Bazley's matrices for the lowest Dᵒ state of two particles of masses 5 and 1 around a charge 2

In the continuum, with a fixed nucleus, in units of 1/2 bohr and 4 hartree,
H = p₁²/10 + p₂²/2 − 1/r₁ − 1/r₂ + 1/(2r₁₂).
Bound E, the bottom of the spectrum with L = 2 and odd parity.

Final and intermediate bounds are rounded outwards (lower ones down, upper ones up), with their coefficients rounded in the safe direction. Gaps come from the printed bounds.

1. No repulsion. The lowest Dᵒ levels Eₖ are −49/72 (2p3d), −21/32 (2p4d), −129/200 (2p5d) and −23/36 (2p6d), with the continuum at −5/8, so E ≥ −0.68056. The radial functions, before normalizing, are
2p of particle 1: r·e^(−5r/2); 3d of particle 2: r²e^(−r/3); 4d of particle 2: (12r² − r³)e^(−r/4); 5d of particle 2: (525r² − 70r³ + 2r⁴)e^(−r/5).

2. The matrix B of r₁₂. With x < y the two radii, r₁₂'s Legendre series contains (x²/(3y) + y)P₀ and (x⁴/(7y³) − x²/(3y))P₂. Call the radial integrals Dₖ. For example, particle 1's 2p cloud, spherically averaged, lies at a mean distance r + 0.4/r − (0.4/r + 1 + r + 5r²/12)e^(−5r) from a point at radius r.
B₁₁ = D₀ − D₂/5 ≈ 10.5531, with D₀ ≈ 10.5444, D₂ ≈ −0.0435
B₁₂ = D₀ − D₂/5 ≈ −3.37030, with D₀ ≈ −3.37239, D₂ ≈ −0.01043
B₂₂ = D₀ − D₂/5 ≈ 21.0299, with D₀ ≈ 21.0250, D₂ ≈ −0.0246
B₁₃ = D₀ − D₂/5 ≈ −1.32000, with D₀ ≈ −1.321181, D₂ ≈ −0.005929
B₂₃ = D₀ − D₂/5 ≈ −6.16646, with D₀ ≈ −6.16793, D₂ ≈ −0.00735
B₃₃ = D₀ − D₂/5 ≈ 34.5192, with D₀ ≈ 34.5160, D₂ ≈ −0.0158

3. Projecting the repulsion. On any span of these states, 1/(2r₁₂) ≥ B⁻¹/2 by Cauchy–Schwarz, while states outside it keep at least the next bare level. With 2p3d alone, B₁₁ ≤ 10.554 gives E ≥ min(−49/72 + 1/(2·10.554), −21/32) = −0.65625.
For more states, let M = 2B + diag(1/(Eₖ − e)). By Sylvester's law of inertia, the projected operator has as many levels below e as there are Eₖ < e, less the number of M's negative pivots. Each M below comes from the rounded B, and its pivots have the same signs with the exact B.
With 2p4d added, at e = −0.645, above two bare levels, M ≈ [−7.0188, −6.74060; −6.74060, −46.8291] has pivots −7.02, −40.4. So E ≥ −0.645, where the unprojected 2p5d stops it.
With 2p5d added, at e = −0.63899, above three bare levels, M ≈ [−2.9522, −6.74060, −2.64000; −6.74060, −15.8776, −12.33292; −2.64000, −12.33292, −97.3510] has pivots −2.95, −0.49, −13.4. So E ≥ −0.63899.

4. A trial state. Couple the orbitals r·e^(−15r) (p) and r²e^(−r) (d), which have ⟨p²⟩ = 225 and 1, and ⟨1/r⟩ = 15/2 and 1/3.
The first has the potential 1/r − (1/r + 45/2 + 225r + 1125r²)e^(−30r), which over the second's radial density (8r⁶/45)e^(−2r) gives F⁰ ≈ 1/3 − 0.000000020 − 0.000000084 − 0.00000018 − 0.00000023 ≈ 0.333333. Slater's other integral is F² ≈ 0.002219, and 1/r₁₂ gives F⁰ − F²/5 ≈ 0.332889.
Multiplying the exponents by t gives ⟨H⟩ ≤ 23t² − 7.666888t, whose minimum at t ≈ 0.1667 proves E ≤ −0.63892.

Result: −0.63899 ≤ E ≤ −0.63892. Relative to the trial energy's rise above step 1, 0.04164, the gaps are 41.6% (one state), 14.6% (two states) and 0.17% (three states). Removing the outer particle within this sector takes between 0.05568 and 0.05596 hartrees.

Second case. With a fixed nucleus, in units of 1/3 bohr and 9 hartree,
H = p₁²/10 + p₂²/2 − 1/r₁ − 1/r₂ + 1/(3r₁₂).

1. No repulsion. As in the last case.

2. The matrix B of r₁₂. With x < y the two radii, r₁₂'s Legendre series contains (x²/(3y) + y)P₀ and (x⁴/(7y³) − x²/(3y))P₂. Call the radial integrals Dₖ. For example, particle 1's 2p cloud, spherically averaged, lies at a mean distance r + 0.4/r − (0.4/r + 1 + r + 5r²/12)e^(−5r) from a point at radius r.
B₁₁ = D₀ − D₂/5 ≈ 10.55314, with D₀ ≈ 10.54444, D₂ ≈ −0.04350
B₁₂ = D₀ − D₂/5 ≈ −3.370304, with D₀ ≈ −3.372391, D₂ ≈ −0.010433
B₂₂ = D₀ − D₂/5 ≈ 21.02992, with D₀ ≈ 21.02500, D₂ ≈ −0.02460
B₁₃ = D₀ − D₂/5 ≈ −1.319996, with D₀ ≈ −1.3211814, D₂ ≈ −0.0059291
B₂₃ = D₀ − D₂/5 ≈ −6.166460, with D₀ ≈ −6.167929, D₂ ≈ −0.007346
B₃₃ = D₀ − D₂/5 ≈ 34.51916, with D₀ ≈ 34.51600, D₂ ≈ −0.01580

3. Projecting the repulsion. On any span of these states, 1/(3r₁₂) ≥ B⁻¹/3 by Cauchy–Schwarz, while states outside it keep at least the next bare level. With 2p3d alone, B₁₁ ≤ 10.554 gives E ≥ min(−49/72 + 1/(3·10.554), −21/32) = −0.65625.
For more states, let M = 3B + diag(1/(Eₖ − e)).
With 2p4d added, at e = −0.65000, above two bare levels, M ≈ [−1.06785, −10.110912; −10.110912, −96.91024] has pivots −1.07, −1.18. So E ≥ −0.65000.
With 2p5d added, at e = −0.64999, above two bare levels, M ≈ [−1.05715, −10.110912, −3.959988; −10.110912, −96.65465, −18.499380; −3.959988, −18.499380, 303.95828] has pivots −1.06, 0.049, −7302. So E ≥ −0.64999.
Likewise, at e = −0.63905, above three bare levels, M ≈ [7.56626, −10.110912, −3.959988; −10.110912, 4.95023, −18.499380; −3.959988, −18.499380, −64.50975] has pivots 7.57, −8.56, −0.47, so the second Dᵒ level is at least −0.63905.

4. A trial state. Couple the orbitals r·e^(−11r) (p) and r²e^(−r) (d), which have ⟨p²⟩ = 121 and 1, and ⟨1/r⟩ = 11/2 and 1/3.
The first has the potential 1/r − (1/r + 33/2 + 121r + 1331r²/3)e^(−22r), which over the second's radial density (8r⁶/45)e^(−2r) gives F⁰ ≈ 1/3 − 0.00000011 − 0.00000046 − 0.00000098 − 0.0000012 ≈ 0.3333306. Slater's other integral is F² ≈ 0.0041156, and 1/r₁₂ gives F⁰ − F²/5 ≈ 0.332507.
Multiplying the exponents by t gives ⟨H⟩ ≤ 12.6t² − 5.722497t, whose minimum at t ≈ 0.2271 proves E ≤ −0.64974.

Result: −0.64999 ≤ E ≤ −0.64974. Relative to the trial energy's rise above step 1, 0.03082, the gaps are 21.1% (one state), 0.84% (two states) and 0.81% (three states). Removing the outer particle within this sector takes between 0.2226 and 0.2250 hartrees.

Third case. With a fixed nucleus, in units of 1/4 bohr and 16 hartree,
H = p₁²/10 + p₂²/2 − 1/r₁ − 1/r₂ + 1/(4r₁₂).

1. No repulsion. As in the last case.

2. The matrix B of r₁₂. With x < y the two radii, r₁₂'s Legendre series contains (x²/(3y) + y)P₀ and (x⁴/(7y³) − x²/(3y))P₂. Call the radial integrals Dₖ. For example, particle 1's 2p cloud, spherically averaged, lies at a mean distance r + 0.4/r − (0.4/r + 1 + r + 5r²/12)e^(−5r) from a point at radius r.
B₁₁ = D₀ − D₂/5 ≈ 10.5531, with D₀ ≈ 10.5444, D₂ ≈ −0.0435
B₁₂ = D₀ − D₂/5 ≈ −3.37030, with D₀ ≈ −3.37239, D₂ ≈ −0.01043
B₂₂ = D₀ − D₂/5 ≈ 21.0299, with D₀ ≈ 21.0250, D₂ ≈ −0.0246
B₁₃ = D₀ − D₂/5 ≈ −1.32000, with D₀ ≈ −1.321181, D₂ ≈ −0.005929
B₂₃ = D₀ − D₂/5 ≈ −6.16646, with D₀ ≈ −6.16793, D₂ ≈ −0.00735
B₃₃ = D₀ − D₂/5 ≈ 34.5192, with D₀ ≈ 34.5160, D₂ ≈ −0.0158

3. Projecting the repulsion. On any span of these states, 1/(4r₁₂) ≥ B⁻¹/4 by Cauchy–Schwarz, while states outside it keep at least the next bare level. With 2p3d alone, B₁₁ ≤ 10.554 gives E ≥ min(−49/72 + 1/(4·10.554), −21/32) ≥ −0.65687.
For more states, let M = 4B + diag(1/(Eₖ − e)).
With 2p4d added, at e = −0.65682, above one bare level, M ≈ [0.0815, −13.48120; −13.48120, 1838.5056] has pivots 0.082, −391. So E ≥ −0.65682.
With 2p5d added, at e = −0.65675, above one bare level, M ≈ [0.2054, −13.48120, −5.28000; −13.48120, 2084.1196, −24.66584; −5.28000, −24.66584, 223.1832] has pivots 0.21, 1199, −27.4. So E ≥ −0.65675.
Likewise, at e = −0.64292, above three bare levels, M ≈ [15.6418, −13.48120, −5.28000; −13.48120, 9.1008, −24.66584; −5.28000, −24.66584, −342.6924] has pivots 15.6, −2.52, −5.51, so the second Dᵒ level is at least −0.64292.

4. A trial state. Couple the orbitals r·e^(−10r) (p) and r²e^(−r) (d), which have ⟨p²⟩ = 100 and 1, and ⟨1/r⟩ = 5 and 1/3.
The first has the potential 1/r − (1/r + 15 + 100r + 1000r²/3)e^(−20r), which over the second's radial density (8r⁶/45)e^(−2r) gives F⁰ ≈ 1/3 − 0.00000019 − 0.00000077 − 0.0000016 − 0.0000020 ≈ 0.3333288. Slater's other integral is F² ≈ 0.0049724, and 1/r₁₂ gives F⁰ − F²/5 ≈ 0.332334.
Multiplying the exponents by t gives ⟨H⟩ ≤ 10.5t² − 5.250249t, whose minimum at t ≈ 0.2500 proves E ≤ −0.65631.

Result: −0.65675 ≤ E ≤ −0.65631. Relative to the trial energy's rise above step 1, 0.02425, the gaps are 2.3% (one state), 2.1% (two states) and 1.8% (three states). Removing the outer particle within this sector takes between 0.5009 and 0.508 hartrees.